Three to six bosons with a Gaussian well and Coulomb repulsion in two dimensions: energy bounds

N bosons move in the two-dimensional continuum at zero total momentum, with H = Σpᵢ²/2m + Σv(rᵢⱼ) and
v(r) = −10 exp(−r²) + 2.5/r.
Units are ħ = m = 1. Bound the ground-state energy E for N = 3 to 6, and decide which clusters are stable.

Bounds and ranges are rounded outwards (lower ends down, upper ends up), with pair levels and h's gap to the continuum rounded down, and ⟨h⟩ and its terms up. Percentages come from the printed numbers, and those after ≤ are rounded up.

Pair bounds. E is at least the number of pairs times the lowest level of h = −a∇² + v. Dropping each pair's overall motion gives a = 1/(N − 1); the Hall–Post identity Σ(pᵢ − pⱼ)² = NΣpᵢ² − (Σpᵢ)² drops nothing and gives a = 2/N. From above, exp(−Σrᵢⱼ²/2Ns) gives each pair ⟨h⟩ = a/2s − 10/(1 + 2s) + 2.5 √(π/2)/√s. Percentages are gaps to the best upper bound, relative to its size.

N = 3. With a = 0.5, E ≥ 3 × (−0.523) = −1.569 (172%); with a ≈ 0.6667, E ≥ 3 × (−0.282) = −0.846 (47%, 0.02 s). No s was found that makes ⟨h⟩ negative.

N = 4. With a ≈ 0.3333, E ≥ 6 × (−0.849) = −5.094 (145%); with a = 0.5, E ≥ 6 × (−0.523) = −3.138 (51%, 0.02 s). At s = 0.581, E ≤ 6 × (0.4303 − 0.5146) = −0.5058; a function of Σrᵢⱼ² reaches −0.7495.

N = 5. With a = 0.25, E ≥ 10 × (−1.064) = −10.640 (138%); with a = 0.4, E ≥ 10 × (−0.705) = −7.050 (58%, 0.02 s). At s = 0.542, E ≤ 10 × (0.3691 − 0.5424) = −1.7330; a function of Σrᵢⱼ² reaches −2.0540.

N = 6. With a = 0.2, E ≥ 15 × (−1.221) = −18.315 (138%); with a ≈ 0.3333, E ≥ 15 × (−0.849) = −12.735 (65%, 0.01 s). At s = 0.518, E ≤ 15 × (0.3218 − 0.5581) = −3.5445; a function of Σrᵢⱼ² reaches −3.9663.

Upper bounds from sums of K Gaussians exp(−Σcᵢⱼrᵢⱼ²), symmetrized as needed:
system | K | E ≤ | gap to the best lower bound | time
N = 3 | 4 | −0.5282 | 55% | 0.1 s
N = 3 | 12 | −0.5767 | 47% | 0.4 s
N = 3 | 32 | −0.5771 | 47% | 2.3 s
N = 4 | 1 | −0.506 | 127% | 0.01 s
N = 4 | 4 | −1.956 | 57% | 0.2 s
N = 4 | 10 | −2.074 | 51% | 1.4 s
N = 4 | 24 | −2.080 | 51% | 8.0 s
N = 5 | 1 | −1.734 | 119% | 0.03 s
N = 5 | 2 | −4.020 | 68% | 0.7 s
N = 5 | 6 | −4.429 | 59% | 5.8 s
N = 5 | 14 | −4.467 | 58% | 27 s
N = 6 | 1 | −3.545 | 119% | 0.1 s
N = 6 | 2 | −6.929 | 75% | 5.8 s
N = 6 | 4 | −7.520 | 68% | 27 s
N = 6 | 7 | −7.698 | 65% | 82 s
Bases with ⟨H⟩ ≥ 0 are left out. Temple's inequality is not used, as it needs ⟨H²⟩, which for this potential and these states diverges.

Uncertified moments, in h's lowest level / in the last trial state:
N | ⟨T⟩ | rms r | R: probability of r < R
3 | 2.541 / 2.334 | 1.038 / 1.056 | 0.42: 0.101 / 0.108; 0.86: 0.502 / 0.482; 1.8: 0.953 / 0.948
4 | 4.968 / 4.204 | 0.9398 / 0.9865 | 0.41: 0.100 / 0.116; 0.8: 0.496 / 0.464; 1.6: 0.956 / 0.937
5 | 8.010 / 6.323 | 0.8845 / 0.9508 | 0.4: 0.096 / 0.118; 0.77: 0.498 / 0.457; 1.4: 0.941 / 0.898
6 | 11.60 / 8.578 | 0.8476 / 0.9295 | 0.4: 0.097 / 0.126; 0.75: 0.502 / 0.452; 1.4: 0.958 / 0.908
Dividing ⟨h⟩'s excess by h's even-parity gap bounds the chance that a pair is outside that level: (−0.1923 + 0.282)/0.281 ≤ 32% for N = 3, (−0.3466 + 0.523)/0.522 ≤ 34% for N = 4, (−0.4467 + 0.705)/0.704 ≤ 37% for N = 5 and (−0.5132 + 0.849)/0.848 ≤ 40% for N = 6.

Results. Two particles have energy in [−0.00000000030, 0]. For N = 3, −0.846 ≤ E ≤ −0.5771: it is 0.57 to 0.85 below its lowest break-up threshold. For N = 4, −3.138 ≤ E ≤ −2.080: it is 1.2 to 2.6 below its lowest break-up threshold. For N = 5, −7.050 ≤ E ≤ −4.467: it is 1.3 to 5.0 below its lowest break-up threshold. For N = 6, −12.735 ≤ E ≤ −7.698: it is 0.6 to 8.3 below its lowest break-up threshold.